Completing the square for H₄³⁺ as a rhombus

Nuclei 1,2 (charge 1) are at height z = 0, 1.25 from the z axis, at azimuths 0° and 180°; nucleus 3 (charge 1) is at (0,0,2); nucleus 4 (charge 1) is at (0,0,−2). They are held fixed. An electron in ℝ³, at distances r₁, …, r₄ from them, has H = −½Δ − 1/r₁ − 1/r₂ − 1/r₃ − 1/r₄ in atomic units. We bound its ground energy E from below by an inequality that holds point by point.

Bounds are rounded outwards (lower ones down, upper ones up), and the proved floor on W also leaves a small margin. Gaps, and the percentages of them closed, come from the printed numbers.

For any real vector field F, ‖∇ψ + Fψ‖² ≥ 0 shows that E is at least the infimum of W = V + ½div F − ½|F|², V being H's potential. With unit vectors uᵢ pointing away from the nuclei, div uᵢ = 2/rᵢ. So F = u₁ + u₂ + u₃ + u₄ cancels V exactly, but reaches |F| = 4 far away and proves only E ≥ −8.

The point group D₂h makes the sites within {1,2} and {3,4} equivalent. The distances are
site | to 1 | to 2 | to 3 | to 4
1 | 0 | 2.5 | 2.36 | 2.36
3 | 2.36 | 2.36 | 0 | 4

Keep those cusps but let F = Σ fᵢuᵢ weaken with tᵢ = rᵢ/(rᵢ + 2). Then V + ½div F = Σ [(fᵢ − Zᵢ)/rᵢ + ½uᵢ·∇fᵢ], Zᵢ being the charges. Tuning the coefficients, and then searching among round ones nearby, gives
f₁ = 1 − 2t₁ − t₁² + 2.5t₁(t₃+t₄),
f₃ = 1 − 1.5t₃ − 4t₃² + 1.5t₃(t₁+t₂) − 0.5t₃t₄,
and the others by symmetry. Far away every t is 1, so Σ fᵢ = 2×3 + 2×(−2) = 2 and W = −2. At some nearer points, in floating point, with W from the two rounded columns before it:
point | all tᵢ | all fᵢ | V + ½div F | ½F² | W
centroid | 0.38 0.38 0.50 0.50 | 1.04 1.04 −0.30 −0.30 | −1.821 | 0.000 | −1.821
midway 1–3 | 0.37 0.52 0.37 0.61 | 1.03 0.96 0.27 −0.68 | −1.720 | 0.138 | −1.858
2 beyond 1, seen from the centroid | 0.50 0.69 0.66 0.66 | 1.39 1.41 −0.75 −0.75 | −0.642 | 1.161 | −1.803
2 beyond 3, seen from the centroid | 0.68 0.68 0.50 0.75 | 1.30 1.30 0.08 −1.04 | −0.679 | 1.165 | −1.844
At a nucleus W stays finite, but can depend on the direction of approach: −1.87 ± 0.15 at 1 and −1.64 ± 0.29 at 3. The lowest value that a search finds is −2.069, at the distances 1.1, 2.4, 2.5, 2.5 from the nuclei. Points prove nothing between them, so interval arithmetic covers space, up to symmetry, with about 50000 boxes, and proves W ≥ −2.08 in all of them and beyond. Hence E ≥ −2.08.

W is concave in the coefficients, so tuning them is a convex problem. The proved floors below come from unrounded coefficients, tuned with a penalty on their size and a margin far away to spare boxes; the last column is the optimum without those, on sample points and uncertified. If ten million boxes give no proof, the penalty is raised, and the table counts only the last try. Gaps are measured from the top of −1.9512 ≤ E ≤ −1.9500, which 19 Sturmian shells give in 2.0 s.
terms in fᵢ | coefficients | E ≥ | gap/(−E) | boxes | time | optimum
tᵢ | 2 | −3.24 | 66% | 1000 | 0.9 s | −3.22
up to tᵢ² | 4 | −2.94 | 51% | 20000 | 0.4 s | −2.90
up to tᵢ⁴ | 8 | −2.24 | 15% | 30000 | 0.6 s | −2.22
up to tᵢ², tᵢtⱼ | 8 | −2.008 | 3.0% | 500000 | 2.7 s | −2.004
up to tᵢ³, tᵢtⱼ | 10 | −1.987 | 1.9% | 700000 | 4.3 s | −1.985
up to tᵢ⁴, tᵢtⱼ, tᵢ²tⱼ, tᵢtⱼ² | 20 | −1.966 | 0.82% | 2000000 | 7.9 s | −1.964

From the optimum −2.90, two more powers of tᵢ close 72% of the gap, and the products tᵢtⱼ instead close 94%. Leaving out one product and its symmetric partners lowers the optimum −2.004 to −2.106 for t₁t₃ (2.36 apart) and −2.044 for t₃t₄ (4 apart), but widens the fourth row's optimal gap by under a fifth for t₁t₂ (2.5 apart).